Bazley's bounds for a two-electron quantum dot

Two electrons in ℝ² have H = ½(p₁² + p₂² + r₁² + r₂²) + V in oscillator units, with V = 1/r at distance r. In effective atomic units that is ω = 1. E is the lowest level with relative angular momentum 3 (a triplet) and an unexcited centre of mass.

Bounds are rounded outwards (lower ones down, upper ones up). Gaps and other percentages come from the printed numbers.

Write the state as f(r) times the free r³ exp(−r²/4). On f, H = 5 + K + V, and means ⟨…⟩ have the weight r⁷ exp(−r²/2). Here Krᵏ = k rᵏ − k(k + 6) rᵏ⁻², so Kr² = −16 + 2r² and Kr⁴ = −40r² + 4r⁴. ⟨Krᵏ⟩ = 0 and ⟨r⟩ = μ = (35/16)√(π/2) ≈ 2.741625 give ⟨r⁻¹⟩ = (1/7)μ, ⟨r²⟩ = 8, ⟨r³⟩ = 9μ, ⟨r⁴⟩ = 80, ⟨r⁵⟩ = 99μ, ⟨r⁶⟩ = 960, ⟨r⁷⟩ = 1287μ, ⟨r⁸⟩ = 13440 and ⟨r⁹⟩ = 19305μ.

K has eigenfunctions f₀ = 1, f₁ = 1 − (1/8)r² and f₂ = 1 − (1/4)r² + (1/80)r⁴, at 0, 2 and 4, and ⟨f₁²⟩ = ⟨1 − (1/4)r² + (1/64)r⁴⟩ = 1 − 2 + 5/4 = 1/4 and ⟨f₂²⟩ = ⟨1 − (1/2)r² + (7/80)r⁴ − (1/160)r⁶ + (1/6400)r⁸⟩ = 1 − 4 + 7 − 6 + 21/10 = 1/10. If P projects on the first n, Schwarz's inequality gives Bazley's V ≥ P(PV⁻¹P)⁻¹P. K plus this smaller operator is an n × n matrix with all other levels untouched, so its levels are lower bounds. V⁻¹ = r needs
⟨f₀|r|f₀⟩ = ⟨r⟩ = μ
⟨f₀|r|f₁⟩ = ⟨r − (1/8)r³⟩ = μ − (9/8)μ = −(1/8)μ
⟨f₁|r|f₁⟩ = ⟨r − (1/4)r³ + (1/64)r⁵⟩ = μ − (9/4)μ + (99/64)μ = (19/64)μ
⟨f₀|r|f₂⟩ = ⟨r − (1/4)r³ + (1/80)r⁵⟩ = μ − (9/4)μ + (99/80)μ = −(1/80)μ
⟨f₁|r|f₂⟩ = ⟨r − (3/8)r³ + (7/160)r⁵ − (1/640)r⁷⟩ = μ − (27/8)μ + (693/160)μ − (1287/640)μ = −(7/128)μ
⟨f₂|r|f₂⟩ = ⟨r − (1/2)r³ + (7/80)r⁵ − (1/160)r⁷ + (1/6400)r⁹⟩ = μ − (9/2)μ + (693/80)μ − (1287/160)μ + (3861/1280)μ = (173/1280)μ.
Normalized, V⁻¹ ≈ [[2.742, −0.6854, −0.1084], [−0.6854, 3.256, −0.9483], [−0.1084, −0.9483, 3.705]], which is inverted before rounding.
n = 1 gives the level 1/(μ) ≈ 0.365 < 2, so E − 5 ≥ 0.364.
For n = 2, inverting and adding K gives [[0.385, 0.081], [0.081, 2.324]], with lowest eigenvalue 1.3545 − √(0.9695² + 0.081²) ≈ 0.382 < 4, so E − 5 ≥ 0.381.
For n = 3, inverting and adding K gives [[0.3892, 0.0921, 0.0350], [0.0921, 2.3537, 0.0932], [0.0350, 0.0932, 4.2947]], with lowest eigenvalue 0.385 < 6, so E − 5 ≥ 0.384.

From above, ⟨1/r − (1/8)r⟩ = (1/7)μ − (1/8)μ = (1/56)μ and ⟨1/r − (1/4)r + (1/64)r³⟩ = (1/7)μ − (1/4)μ + (9/64)μ = (15/448)μ give the Ritz matrix [[0.392, 0.098], [0.098, 2.367]], with lowest eigenvalue 1.3795 − √(0.9875² + 0.098²) ≈ 0.387. Here are the bounds on E − 5, with gaps relative to V's shift of this level, about 0.386.
n | lower | upper | gap
1 | 0.364 | 0.392 | 7.3%
2 | 0.3816 | 0.3869 | 1.4%
4 | 0.38550 | 0.38632 | 0.21%
8 | 0.38616 | 0.38628 | 0.031%
16 | 0.386256 | 0.386268 | 0.0031%
32 | 0.3862661 | 0.3862673 | 0.00031%
The last step divides the gap by 0.0031/0.00031 ≈ 10 ≈ 2^3.3, and 95% of the rest is the lower bound's, measured from the middle of the final enclosure. Even functions miss the cusp f′(0)/f(0) = 1/7. Inner projections and Rayleigh–Ritz on 6 powers of r, odd ones included (20 ms), give 0.3862672426 ≤ E − 5 ≤ 0.3862672438. Altogether 5.3862672426 ≤ E ≤ 5.3862672438.